Proving Temple's hypothesis for ¹Ag, ³B₃u and ³B₂u in He₄⁶⁺ (60° rhombus, R = 1.25 bohr)

Two electrons move in the continuum around fixed nuclei: He(1), He(2), He(3) and He(4) go round a rhombus of side R, whose angle at He(1) is 60°, where R = 1.25. In atomic units Ĥ = h₁ + h₂ + 1/r₁₂, with h = −∇²/2 − 2/r_He(1) − 2/r_He(2) − 2/r_He(3) − 2/r_He(4). Energies omit the nuclear repulsion, 5·4/1.25 + 4/2.165 ≈ 17.848. The point group is D2h, with He(1) at (1.08, 0, 0), He(2) at (0, 0.63, 0), He(3) at (−1.08, 0, 0) and He(4) at (0, −0.63, 0). In each of the sectors ¹Ag (totally symmetric), ³B₃u (transforming like x) and ³B₂u (transforming like y), the levels are E₀ ≤ E₁ ≤ …, with each multiplet counted once. How much repulsion must a bound on E₁ keep for Temple's inequality to bound E₀?

Bounds are rounded outwards (lower ones and ρ down, upper ones up). Gaps and widths come from the printed numbers, and the gaps are rounded up.

For a normalized ψ of K symmetrized correlated Gaussians, λ = ⟨Ĥ⟩ is an upper bound and r = (Ĥ − λ)ψ is the residual. If λ < ρ ≤ E₁, then (Ĥ − E₀)(Ĥ − ρ) ≥ 0, which gives Temple's E₀ ≥ λ − ‖r‖²/(ρ − λ). Even with half its kinetic energy, h is certified to stay above −9.7. So with T the electrons' kinetic energy and any s > 0, Ĥ + c ≥ (T + s)/2 for c = 19.4 + s/2. Dividing the product by Ĥ + c discounts the residual's short wavelengths, and gives the weighted bound E₀ ≥ λ − μ(ρ + c)/(ρ − λ) for a certified μ ≥ 2⟨r|(T + s)⁻¹|r⟩. Both norms are rounded up far enough to cover the rounding of λ.

The states of h below −1.58 are counted by the eigenvalues above 1 of its Birman–Schwinger kernel. Expanding that in 2024 Sturmians, with a bound on the rest, shows that eigenvalue number 29 is at most 0.967, so there are only 28: 7×ag + 5×b₃u + 5×b₂u + 4×b₁u + 2×b₁g + 2×b₂g + 2×b₃g + au. Gaussian orbitals |i⟩ approximate those, and b₃u + 2×ag + b₁g + b₂u + b₂g + b₃g more, marked °, allow for correlation. Bounds on their residuals prove h ≥ Σ eᵢ|i⟩⟨i| − 1.58(1 − P), where P projects on all 35. These are the main ones used below, with their radius about the centre of charge, their mean inverse distance from each kind of centre (which shows where they sit) and their e:

orbital | √⟨r²⟩ | ⟨1/r_He(1)⟩ | ⟨1/r_He(2)⟩ | e
1ag | 0.844 | 0.98 | 1.44 | −7.550
1b₃u | 1.18 | 1.38 | 0.86 | −5.984
1b₂u | 0.993 | 0.77 | 1.59 | −5.759
2ag | 1.30 | 1.31 | 0.98 | −4.832
3ag | 1.8 | 0.61 | 0.75 | −3.429
1b₁g | 1.6 | 0.72 | 0.74 | −3.322
2b₂u | 2.1 | 0.52 | 0.72 | −2.840
2b₃u | 2.2 | 0.62 | 0.55 | −2.776
3b₃u | 1.9 | 0.74 | 0.63 | −2.388
5ag | 2.7 | 0.54 | 0.48 | −2.273
3b₂u | 2.3 | 0.55 | 0.53 | −2.149
6b₃u° | 2.0 | 1.22 | 0.80 | −1.250

Without repulsion a configuration has its bare energy, the sum of its e. A state with an electron outside P is only known to lie above −7.550 − 1.58 = −9.130, a ceiling on every bound from these orbitals. Bazley's projection restores part of the repulsion: by Cauchy–Schwarz, 1/r₁₂ is at least the operator that is (Q r₁₂ Q)⁻¹ on a set Q of configurations and 0 elsewhere, so that replacement lowers every level. A bound is set either by an eigenvalue of the matrix inside Q or by something left outside. Q starts from the lowest two configurations. Each later step adds the lowest one outside if that holds the bound down, and otherwise the one that gains most at that step. The first few give a certificate: with their bare energies D on a diagonal and a rounded matrix M ≥ Q r₁₂ Q, completing squares in D + M⁻¹ − x leaves as many negative ones as there are eigenvalues below x. That is done with the exact M⁻¹ and shown rounded, without terms under 0.0005, and rounding M and x can leave it a little below the table's row for the same configurations. The conclusions use each table's last row, and not these short certificates. Each table also shows how far below λ the two bounds on E₀ fall with that ρ, rounded up.

¹Ag has 9·10/2 (ag⊗ag) + 6·7/2 (b₃u⊗b₃u) + 6·7/2 (b₂u⊗b₂u) + 4·5/2 (b₁u⊗b₁u) + 3·4/2 (b₁g⊗b₁g) + 3·4/2 (b₂g⊗b₂g) + 3·4/2 (b₃g⊗b₃g) + 1·2/2 (au⊗au) = 116 configurations. With K = 128 (41 s), λ = −14.001576, ‖r‖² = 0.247, s = 2, c = 20.4 and μ = 3.38×10⁻⁵.

added to Q | its bare energy | ρ set by | ρ | ρ − λ | Temple gap | weighted gap
nothing |  | 1ag 2ag | −12.382 | 1.619576 | 0.153 | 0.000168
(1ag)² | −7.550 − 7.550 = −15.100 | 1ag 2ag | −12.382 | 1.619576 | 0.153 | 0.000168
1ag 2ag | −7.550 − 4.832 = −12.382 | (1b₃u)² | −11.968 | 2.033576 | 0.122 | 0.000141
(1b₃u)² | −5.984 − 5.984 = −11.968 | Q's matrix | −11.676 | 2.325576 | 0.107 | 0.000127
1ag 5ag | −7.550 − 2.273 = −9.823 | Q's matrix | −11.666 | 2.335576 | 0.106 | 0.000127
(2ag)² | −4.832 − 4.832 = −9.664 | Q's matrix | −11.659 | 2.342576 | 0.106 | 0.000127
2ag 3ag | −4.832 − 3.429 = −8.261 | Q's matrix | −11.655 | 2.346576 | 0.106 | 0.000126
all 116 |  | Q's matrix | −11.626 | 2.375576 | 0.104 | 0.000125

Dropping the repulsion already gives ρ > λ. For the first three, with x = −11.677:

rows of M | rows of M⁻¹, to four decimals | diagonal of D + M⁻¹ − x
1.095  −0.187  0.216 | 0.9512  0.0938  −0.1113 | −2.4718
−0.187  1.388  −0.428 | 0.0938  0.8000  0.2169 | 0.0950
0.216  −0.428  1.485 | −0.1113  0.2169  0.7521 | 0.4611

The quadratic form is about −2.472(v₁ − 0.038v₂ + 0.045v₃)² + 0.466(v₃ + 0.456v₂)² + 0.0015v₂². Outside Q nothing is below (1b₂u)² at −11.518, so E₁ ≥ −11.677, against the table's −11.676.

³B₃u has 9·6 (ag⊗b₃u) + 6·3 (b₂u⊗b₁g) + 4·3 (b₁u⊗b₂g) + 3·1 (b₃g⊗au) = 87 configurations. With K = 128 (46 s), λ = −12.8227074, ‖r‖² = 0.257, s = 5, c = 21.9 and μ = 2.00×10⁻⁵.

added to Q | its bare energy | ρ set by | ρ | ρ − λ | Temple gap | weighted gap
nothing |  | 1b₃u 2ag | −10.816 | 2.0067074 | 0.129 | 0.0001105
1ag 1b₃u | −7.550 − 5.984 = −13.534 | 1b₃u 2ag | −10.816 | 2.0067074 | 0.129 | 0.0001105
1b₃u 2ag | −5.984 − 4.832 = −10.816 | 1ag 2b₃u | −10.326 | 2.4967074 | 0.103 | 0.0000928
1ag 2b₃u | −7.550 − 2.776 = −10.326 | Q's matrix | −10.289 | 2.5337074 | 0.102 | 0.0000917
2ag 2b₃u | −4.832 − 2.776 = −7.608 | Q's matrix | −10.273 | 2.5497074 | 0.101 | 0.0000913
2ag 3b₃u | −4.832 − 2.388 = −7.220 | Q's matrix | −10.266 | 2.5567074 | 0.101 | 0.0000911
2ag 6b₃u° | −4.832 − 1.250 = −6.082 | Q's matrix | −10.261 | 2.5617074 | 0.101 | 0.0000909
all 87 |  | Q's matrix | −10.244 | 2.5787074 | 0.0997 | 0.0000905

Dropping the repulsion already gives ρ > λ. For the first three, with x = −10.29:

rows of M | rows of M⁻¹, to four decimals | diagonal of D + M⁻¹ − x
1.562  −0.368  −0.214 | 0.6767  0.1210  0.0586 | −2.5673
−0.368  2.006  0.108 | 0.1210  0.5214  −0.0135 | −0.0046
−0.214  0.108  2.249 | 0.0586  −0.0135  0.4509 | 0.4149

The quadratic form is about −2.567(v₁ − 0.047v₂ − 0.023v₃)² + 0.416(v₃ − 0.026v₂)² + 0.0009v₂². Outside Q nothing is below 1ag 3b₃u at −9.938, so E₁ ≥ −10.29, against the table's −10.289.

³B₂u has 9·6 (ag⊗b₂u) + 6·3 (b₃u⊗b₁g) + 4·3 (b₁u⊗b₃g) + 3·1 (b₂g⊗au) = 87 configurations. With K = 128 (48 s), λ = −12.523969, ‖r‖² = 0.224, s = 5, c = 21.9 and μ = 2.19×10⁻⁵.

added to Q | its bare energy | ρ set by | ρ | ρ − λ | Temple gap | weighted gap
nothing |  | 1b₂u 2ag | −10.591 | 1.932969 | 0.116 | 0.000129
1ag 1b₂u | −7.550 − 5.759 = −13.309 | 1b₂u 2ag | −10.591 | 1.932969 | 0.116 | 0.000129
1b₂u 2ag | −5.759 − 4.832 = −10.591 | 1ag 2b₂u | −10.390 | 2.133969 | 0.105 | 0.000119
1ag 2b₂u | −7.550 − 2.840 = −10.390 | Q's matrix | −9.960 | 2.563969 | 0.0874 | 0.000102
1b₂u 5ag | −5.759 − 2.273 = −8.032 | Q's matrix | −9.953 | 2.570969 | 0.0872 | 0.000102
1b₃u 1b₁g | −5.984 − 3.322 = −9.306 | Q's matrix | −9.948 | 2.575969 | 0.0870 | 0.000102
2ag 2b₂u | −4.832 − 2.840 = −7.672 | Q's matrix | −9.945 | 2.578969 | 0.0869 | 0.000102
all 87 |  | Q's matrix | −9.928 | 2.595969 | 0.0863 | 0.000101

Dropping the repulsion already gives ρ > λ. For the first three, with x = −9.961:

rows of M | rows of M⁻¹, to four decimals | diagonal of D + M⁻¹ − x
1.417  −0.039  −0.209 | 0.7164  0.0158  0.0698 | −2.6316
−0.039  1.581  0.042 | 0.0158  0.6332  −0.0109 | 0.0032
−0.209  0.042  2.137 | 0.0698  −0.0109  0.4750 | 0.0460

The quadratic form is about −2.632(v₁ − 0.006v₂ − 0.027v₃)² + 0.0478(v₃ − 0.219v₂)² + 0.0010v₂². Outside Q nothing is below 1ag 3b₂u at −9.699, so E₁ ≥ −9.961, against the table's −9.960.

Below, E₀ is enclosed by λ and the smallest gap. Separate Ritz calculations bound E₁ from above. The width of E₀'s enclosure is given relative to the ionization energy (the ion's ground energy, from a separate trial function, less this level's upper bound: −7.548 + 14.001 = 6.453 for ¹Ag, −7.548 + 12.822 = 5.274 for ³B₃u, −7.548 + 12.523 = 4.975 for ³B₂u).

sector | leading configurations of E₀ → E₁ (uncertified) | E₀ | width | E₁ | E₁ − E₀
¹Ag | (1ag)² (98%) → 1ag 2ag (74%) | [−14.001701, −14.001576] | 0.0019% | [−11.626, −11.576] | [2.375, 2.426]
³B₃u | 1ag 1b₃u (99%) → 1b₃u 2ag (99%) | [−12.8227979, −12.8227074] | 0.0017% | [−10.244, −10.218] | [2.578, 2.605]
³B₂u | 1ag 1b₂u (over 99%) → 1b₂u 2ag (92%) | [−12.524070, −12.523969] | 0.0020% | [−9.928, −9.892] | [2.595, 2.633]

The second Ritz value of ψ's Gaussians, −11.572 in ¹Ag, −10.211 in ³B₃u and −9.883 in ³B₂u, is above E₁ and would be a false ρ. The lowest triplet is ³B₃u, as the same methods give ³B₂u ≥ −12.524070, ³Ag ≥ −11.661, ³B₁u ≥ −11.142 and at least −11.008 in every other sector.